The curvature of the energy in N for hard-core bosons on a graph of seven sites and 16 bonds

The bonds ⟨ij⟩ are 1–2, 2–3, 2–4, 2–5, 2–6, 2–7, 3–4, 3–5, 3–6, 3–7, 4–5, 4–6, 4–7, 5–6, 5–7, 6–7. N bosons, at most one to a site, have H = Σ [V nᵢnⱼ − t(bᵢ†bⱼ + bⱼ†bᵢ)]. With E(N) the lowest eigenvalue, is G = E(N + 1) + E(N − 1) − 2E(N) positive?
  (a) N = 2; t = 3; V = −4
  (b) N = 2; t = 1; V = −4

Bounds are rounded outwards (lower ones down, upper ones up). Percentages come from the rounded numbers as printed.

(a) Take N = 1. No off-diagonal element is positive, so by Perron–Frobenius some ground state is nonnegative and has every symmetry. Up to the site permutations (3 4 5 6 7) and (3 4), the amplitudes (with their weights) are ψ₁ on 1000000 (1), ψ₂ on 0100000 (1), ψ₃ on 0010000 (5). The weight w counts the configurations that share an amplitude. H is symmetric for the squared norm Σ wψ², and ⟨H⟩ = Σ wψ(Hψ)/Σ wψ². On the amplitudes, H acts as
  (Hψ)₁ = −3ψ₂
  (Hψ)₂ = −3ψ₁ − 15ψ₃
  (Hψ)₃ = −3ψ₂ − 12ψ₃
For any positive ψ, the lowest level is a weighted average of the entry-by-entry ratios Hψ/ψ, as the overlap of ψ with that nonnegative ground state shows. So the least ratio is a lower bound (Barta), while ⟨H⟩ is an upper bound. ψ = (6, 30, 29) gives Hψ = (−90, −453, −438), with ratios of about −15, −15.1, −15.10. The least gives E(1) ≥ −438/29 ≥ −15.1035, and ⟨H⟩ = (−540 − 13590 − 63510)/(36 + 900 + 4205) ≤ −15.1021.

Take N = 2. The amplitudes (with their weights) are ψ₁ on 1100000 (1), ψ₂ on 1010000 (5), ψ₃ on 0110000 (5), ψ₄ on 0011000 (10). Now
  (Hψ)₁ = −4ψ₁ − 15ψ₂
  (Hψ)₂ = −3ψ₁ − 12ψ₂ − 3ψ₃
  (Hψ)₃ = −3ψ₂ − 16ψ₃ − 12ψ₄
  (Hψ)₄ = −6ψ₃ − 22ψ₄
ψ = (4, 6, 28, 27) gives Hψ = (−106, −168, −790, −762), with ratios of about −26.5, −28, −28.21, −28.22. The least gives E(2) ≥ −254/9 ≥ −28.2223, and ⟨H⟩ = (−424 − 5040 − 110600 − 205740)/(16 + 180 + 3920 + 7290) ≤ −28.2135.

Take N = 3. The amplitudes (with their weights) are ψ₁ on 1110000 (5), ψ₂ on 1011000 (10), ψ₃ on 0111000 (10), ψ₄ on 0011100 (10). Now
  (Hψ)₁ = −20ψ₁ − 12ψ₂
  (Hψ)₂ = −6ψ₁ − 22ψ₂ − 3ψ₃
  (Hψ)₃ = −3ψ₂ − 30ψ₃ − 9ψ₄
  (Hψ)₄ = −9ψ₃ − 30ψ₄
ψ = (4, 6, 26, 25) gives Hψ = (−152, −234, −1023, −984), with ratios of about −38, −39, −39.35, −39.36. The least gives E(3) ≥ −39.36, and ⟨H⟩ = (−3040 − 14040 − 265980 − 246000)/(80 + 360 + 6760 + 6250) ≤ −39.3353.

Hence G ≥ −39.36 − 15.1035 − 2·(−28.2135) = 1.9635 and G ≤ −39.3353 − 15.1021 − 2·(−28.2223) = 2.0072, a range of 2.2% of the uncertified numerical value 1.989. So G > 0, and at any chemical potential μ strictly between −13.11 and −11.1465, E − μN is lower at N = 2 than at 1 or 3.

(b) Take N = 1. Up to the site permutations (3 4 5 6 7) and (3 4), the amplitudes (with their weights) are ψ₁ on 1000000 (1), ψ₂ on 0100000 (1), ψ₃ on 0010000 (5). Now
  (Hψ)₁ = −ψ₂
  (Hψ)₂ = −ψ₁ − 5ψ₃
  (Hψ)₃ = −ψ₂ − 4ψ₃
ψ = (6, 30, 29) gives Hψ = (−30, −151, −146), with ratios of about −5, −5.03, −5.03. The least gives E(1) ≥ −146/29 ≥ −5.0345, and ⟨H⟩ = (−180 − 4530 − 21170)/(36 + 900 + 4205) ≤ −5.0340.

Take N = 2. The amplitudes (with their weights) are ψ₁ on 1100000 (1), ψ₂ on 1010000 (5), ψ₃ on 0110000 (5), ψ₄ on 0011000 (10). Now
  (Hψ)₁ = −4ψ₁ − 5ψ₂
  (Hψ)₂ = −ψ₁ − 4ψ₂ − ψ₃
  (Hψ)₃ = −ψ₂ − 8ψ₃ − 4ψ₄
  (Hψ)₄ = −2ψ₃ − 10ψ₄
ψ = (4, 6, 40, 39) gives Hψ = (−46, −68, −482, −470), with ratios of about −11.5, −11.33, −12.05, −12.05. The least gives E(2) ≥ −470/39 ≥ −12.0513, and ⟨H⟩ = (−184 − 2040 − 96400 − 183300)/(16 + 180 + 8000 + 15210) ≤ −12.0449.

Take N = 3. The amplitudes (with their weights) are ψ₁ on 1110000 (5), ψ₂ on 1011000 (10), ψ₃ on 0111000 (10), ψ₄ on 0011100 (10). Now
  (Hψ)₁ = −12ψ₁ − 4ψ₂
  (Hψ)₂ = −2ψ₁ − 10ψ₂ − ψ₃
  (Hψ)₃ = −ψ₂ − 18ψ₃ − 3ψ₄
  (Hψ)₄ = −3ψ₃ − 18ψ₄
ψ = (2, 4, 40, 39) gives Hψ = (−40, −84, −841, −822), with ratios of about −20, −21, −21.025, −21.08. The least gives E(3) ≥ −274/13 ≥ −21.0770, and ⟨H⟩ = (−400 − 3360 − 336400 − 320580)/(20 + 160 + 16000 + 15210) ≤ −21.0493.

Hence G ≥ −21.077 − 5.0345 − 2·(−12.0449) = −2.0217 and G ≤ −21.0493 − 5.034 − 2·(−12.0513) = −1.9807, a range of 2.1% of the numerical value −1.992. So G < 0, and N = 2 minimizes E − μN at no chemical potential μ.